A particle in a polyiamond of 21 triangles

·· ·· ▼A ▲B ·· ·· ··
▲C ▼D ▲E ▼F ▲G ▼H ··
▼I ▲J ▼K ▲L ▼M ▲N ▼O
▲P ▼Q ▲R ▼S ▲T ▼U ··

These equilateral triangles of side 1 are joined along their common edges. Bound the lowest eigenvalue λ₁ of the continuum −∇² with hard walls. Then enclose the next levels.

Bounds are rounded outwards (lower ones down, upper ones up), and the tabulated levels μ are rounded down. Gaps and ratios come from the printed bounds.

The area is 21√3/4, so Faber–Krahn gives λ₁ ≥ 1.998. Along the three lattice directions, chord lengths ℓ are at most (4, 4, 3) in F, J, K and M; (4, 3, 3) in E, G, L and Q; (3, 3, 3) in R and S. Each chord costs at least π²/ℓ², |∇ψ|² is 2/3 of the three squared derivatives' sum, and no triangle, listed or not, has a smaller Σ1/ℓ² than the first, so λ₁ ≥ (2π²/3)(1/16 + 1/16 + 1/9) ≥ 1.553.

Crouzeix–Raviart functions are linear on each triangle and match only at edge midpoints. Their lowest level μ obeys μu = 16u − 4s, where s sums u over the other edges of an edge's two triangles. By Collatz–Wielandt, the largest s/u for any positive u on the 24 inner edges bounds μ from below:

edge | u | s | s/u ≤
AB | 13 | 44 | 3.385
BF | 44 | 13 + 71 + 67 = 151 | 3.432
CD | 21 | 19 + 51 = 70 | 3.334
CI | 19 | 21 + 45 = 66 | 3.474
DE | 51 | 21 + 71 + 86 = 178 | 3.491
EF | 71 | 44 + 51 + 86 + 67 = 248 | 3.493
EK | 86 | 51 + 71 + 81 + 97 = 300 | 3.489
FG | 67 | 44 + 71 + 42 + 77 = 234 | 3.493
GH | 42 | 67 + 77 = 144 | 3.429
GM | 77 | 67 + 42 + 92 + 67 = 268 | 3.481
IJ | 45 | 19 + 81 + 54 = 154 | 3.423
JK | 81 | 86 + 45 + 54 + 97 = 282 | 3.482
JQ | 54 | 45 + 81 + 26 + 36 = 188 | 3.482
KL | 97 | 86 + 81 + 92 + 79 = 338 | 3.485
LM | 92 | 77 + 97 + 79 + 67 = 320 | 3.479
LS | 79 | 97 + 92 + 45 + 42 = 276 | 3.494
MN | 67 | 77 + 92 + 29 + 34 = 232 | 3.463
NO | 29 | 67 + 34 = 101 | 3.483
NU | 34 | 67 + 29 + 22 = 118 | 3.471
PQ | 26 | 54 + 36 = 90 | 3.462
QR | 36 | 54 + 26 + 45 = 125 | 3.473
RS | 45 | 79 + 36 + 42 = 157 | 3.489
ST | 42 | 79 + 45 + 22 = 146 | 3.477
TU | 22 | 34 + 42 = 76 | 3.455

So μ ≥ 16 − 4×276/79 = 160/79, from LS. Liu's bound 1/λ₁ ≤ 1/μ + (0.1893h)² allows for what such functions miss on triangles of side h. With h = 1 it gives λ₁ ≥ 1.888. From above, take a continuous piecewise linear ψ with these values on the lattice with h = 1/2, where dots lie on the wall:

         ·   ·   ·
           ·   1   ·
     ·   ·   ·   4   ·   ·   ·
   ·   5   9  11  10   4   ·
 ·   5  12  17  17  12   ·   ·   ·
   ·   9  17  20  17  10   3   ·
     ·  11  16  17  13   6   ·
   ·   4   8  10   9   6   ·
 ·   ·   ·   ·   ·   ·   ·

With Σψ² = 3587 and Σψψ′ = 9082 over neighbouring pairs, λ₁ ≤ 32(10761 − 9082)/(10761 + 9082) ≤ 2.708. On finer meshes, the same two methods give:

h | edges | μ | lower | upper | gap/upper | time
1/2 | 111 | 2.329 | 2.281 | 2.699 | 15% | 8 ms
1/4 | 474 | 2.42005 | 2.407 | 2.552 | 5.7% | 20 ms
1/8 | 1956 | 2.4546 | 2.451 | 2.505 | 2.2% | 30 ms
1/16 | 7944 | 2.468 | 2.467 | 2.488 | 0.84% | 0.5 s (also bounding λ₂ to λ₉)

The finest mesh also proves λ₂ ≥ ρ = 5.74. For a normalized trial state u of energy Λ < ρ and a field σ with div σ = −Λu, let η² = ∫|σ − ∇u|². Lehmann–Goerisch gives 1/λ₁ ≤ 1/Λ + ρη²/(Λ²(ρ − Λ)).

degree | triangles | η² | lower | upper Λ | gap/upper | time
2 | 84 | 0.036 | 2.440 | 2.5031 | 2.5% | 10 ms
4 | 84 | 0.0090 | 2.467 | 2.4831 | 0.65% | 20 ms
2 | 172, graded | 0.0054 | 2.4727 | 2.4822 | 0.38% | 20 ms
4 | 260, graded | 4.3×10⁻⁵ | 2.477365 | 2.477441 | 0.0031% | 40 ms

With λ₆ ≥ 12.3 and five trial states of degree 4, the matrix form of the same bound gives:

level | Liu, h = 1/16 | lower | upper | upper over λ₁'s
2 | 5.746 | 5.76773 | 5.76802 | 2.33
3 | 6.477 | 6.51005 | 6.51055 | 2.63
4 | 9.603 | 9.62817 | 9.62839 | 3.89
5 | 11.59 | 11.6629 | 11.6721 | 4.71